Adsorbed layer on the two-sublattice honeycomb lattice, with V₁, V₂′, V₃ and ε_A

The infinite two-sublattice honeycomb lattice consists of the integer points (x, y) with x − y ≡ 1 (type A) or 2 (type B) mod 3, with metric R² = x² + xy + y². Each site has an occupation n = 0 or 1, and H = Σ V nᵢnⱼ, counting each pair once, with couplings labelled by symmetry class. A particle also costs ε_A on type A. The particles model adatoms on the fcc (A) and hcp (B) hollows of a (111) face, ignoring any lower symmetry of the substrate.

class | R² | example | pairs per site
1 | 1 | (1,0) to (0,1), A–B | 3/2
2′ | 3 | (2,0) to (0,1), B–B | 3/2
3 | 4 | (1,0) to (−1,0), A–B | 3/2

Bound the least energy per site E₀ at each coverage θ from 0 to 1/2, for (V₁, V₂′, V₃, ε_A) = (12, 3, −3, 11).

With spatial averages θ = ⟨n⟩ and P = ⟨nᵢnⱼ⟩, the energy per site is E = (3/2)V₁P₁ + (3/2)V₂′P₂′ + (3/2)V₃P₃ + (1/2)ε_A θ_A. An inequality that holds in every state of a small cluster can be averaged over all the cluster's symmetry images. That makes it a linear constraint on these moments in any configuration, periodic or not. Below, a, b, c, … are the values on a cluster's sites, in order, and brackets give the classes of their pairs. Coexisting domains of two structures attain the chord between their points (θ, E). Kanamori's method proves a chord to be E₀ by writing E minus the chord as a sum of nonnegative terms. Overall θ = (θ_A + θ_B)/2.

For (12, 3, −3, 11), E = (11/2)θ_A + 18P₁ + (9/2)P₂′ − (9/2)P₃. A search of periodic cells suggests these structures, with moments (θ_A, θ_B, P₁, P₂′, P₃):
I: the empty lattice; (0, 0, 0, 0, 0); θ = 0, E = 0
II: particles only at (0,1), with periods (3,0), (0,3) (6-site √3×√3 cell); (0, 1/3, 0, 0, 0); θ = 1/6, E = 0
III: particles only at (1,0), (1,2), with periods (2,2), (−2,4) (8-site 2×2 cell); (1/4, 1/4, 0, 0, 1/4); θ = 1/4, E = 1/4
IV: particles only where 4x − y ≡ 1, 8, 11, 14, 20 mod 21 (14-site √7×√7 cell); (1/7, 4/7, 0, 2/7, 1/7); θ = 5/14, E = 10/7
V: particles only at (0,−1), (4,−1), (1,0), (−1,1), (3,1), (1,2), (−1,3), (2,3), (3,4), with periods (6,0), (0,6) (24-site 2√3×2√3 cell); (1/4, 1/2, 0, 1/4, 1/6); θ = 3/8, E = 7/4
VI: particles only where x + y ≡ 0 mod 2 (4-site cell); (1/2, 1/2, 1/6, 1/6, 1/2); θ = 1/2, E = 17/4

On the pair a (−1,0), b (1,0) [types BA; in class 3], L₁ = ⟨b(1−a)⟩ = θ_A − P₃ ≥ 0.
Chord I–II is exact, as E = (9/2)L₁ + θ_A + 18P₁ + (9/2)P₂′ ≥ 0.
On the centred triangle a (1,−1), b (1,0), c (2,0), d (0,1) [types BABB; ab, bc, bd in class 1; ac, ad, cd in 2′], the integer N = a+b+c+d has ⟨N⟩ = θ_A + 3θ_B and ⟨N²⟩ = θ_A + 3θ_B + 6P₁ + 6P₂′, so (N−1)(N−2) ≥ 0 gives L₂ = 1 − θ_A − 3θ_B + 3P₁ + 3P₂′ ≥ 0.
Chord II–III is exact, as E − (3θ − 1/2) = (9/2)L₁ + (1/2)L₂ + (33/2)P₁ + 3P₂′ ≥ 0.
On a (1,0), b (2,0), c (−1,1), d (0,1), e (0,2) [types ABABA], add these lines, whose means follow the arrows:
  2e − (a + c) → 0
  −d → −θ_B
  3ab + ad + cd + de → 6P₁
  −3be → −3P₃
  ac + ce − 2ae → 0, in a further class 2, with R² = 3
Over 2⁵ states the least sum is −1, so L₃ = 1 − θ_B + 6P₁ − 3P₃ ≥ 0.
Chord III–IV is exact, as E − (11θ − 5/2) = (3/2)L₁ + (3/2)L₂ + L₃ + (15/2)P₁ ≥ 0.
On (1,0), (2,0), (0,1) [types ABB; ab, ac in 1; bc in 2′], (a+b+c−1)(a+b+c−2) ≥ 0 gives L₄ = 1 − θ_A − 2θ_B + 2P₁ + P₂′ ≥ 0.
Chord IV–V is exact, as E − (18θ − 5) = (1/2)L₂ + (3/2)L₃ + 3L₄ + (3/2)P₁ ≥ 0.
On (0,1), (3,1), (0,4) [types BBB; all pairs in a further class 5′, with R² = 9], (a+b+c−1)(a+b+c−2) ≥ 0 gives 1 − 3θ_B + 3P₅′ ≥ 0. On a (1,−1), b (−1,0), c (1,0), d (2,0), e (0,1) [types BBABB; ac, cd, ce in 1; ab, ad, ae, be, de in 2′; bc in 3; bd in 5′], N = a−b+2c+d+e has ⟨N⟩ = 2θ_A + 2θ_B and ⟨N²⟩ = 4θ_A + 4θ_B + 12P₁ + 2P₂′ − 4P₃ − 2P₅′, so (N−1)(N−2) ≥ 0 gives 1 − θ_A − θ_B + 6P₁ + P₂′ − 2P₃ − P₅′ ≥ 0. Adding these two with weights 1 and 3 cancels P₅′ and leaves L₅ = 4 − 3θ_A − 6θ_B + 18P₁ + 3P₂′ − 6P₃ ≥ 0.
Chord V–VI is exact, as E − (20θ − 23/4) = L₃ + (15/4)L₄ + (1/4)L₅ ≥ 0.

So at chemical potential μ the ground state has θ = 1/6 for 0 < μ < 3, θ = 1/4 for 3 < μ < 11, θ = 5/14 for 11 < μ < 18 and θ = 3/8 for 18 < μ < 20. A linear program at fixed θ also bounds E₀, starting from the range that the one-site moments leave each term alone (Fréchet's inequalities). The table gives its bound at the θ of II, III, IV, V and VI as larger clusters are admitted, and the worst gap there, relative to the 3 by which VI beats a random arrangement with the same θ, which has E = 29/4.

θ | 1/6 | 1/4 | 5/14 | 3/8 | 1/2 | gap
each term alone (Fréchet) | 0 | 0 | 3/14 | 1/4 | 1/2 | 125%
plus L on ≤ 3 sites | 0 | 0 | 19/28 | 15/16 | 11/4 | 50%
plus L on ≤ 4 sites | 0 | 1/4 | 1 | 9/8 | 11/4 | 50%
plus L on ≤ 5 sites | 0 | 1/4 | 10/7 | 7/4 | 17/4 | 0

The searches whose results were kept took 0.1 s, with candidate clusters and inequalities already listed.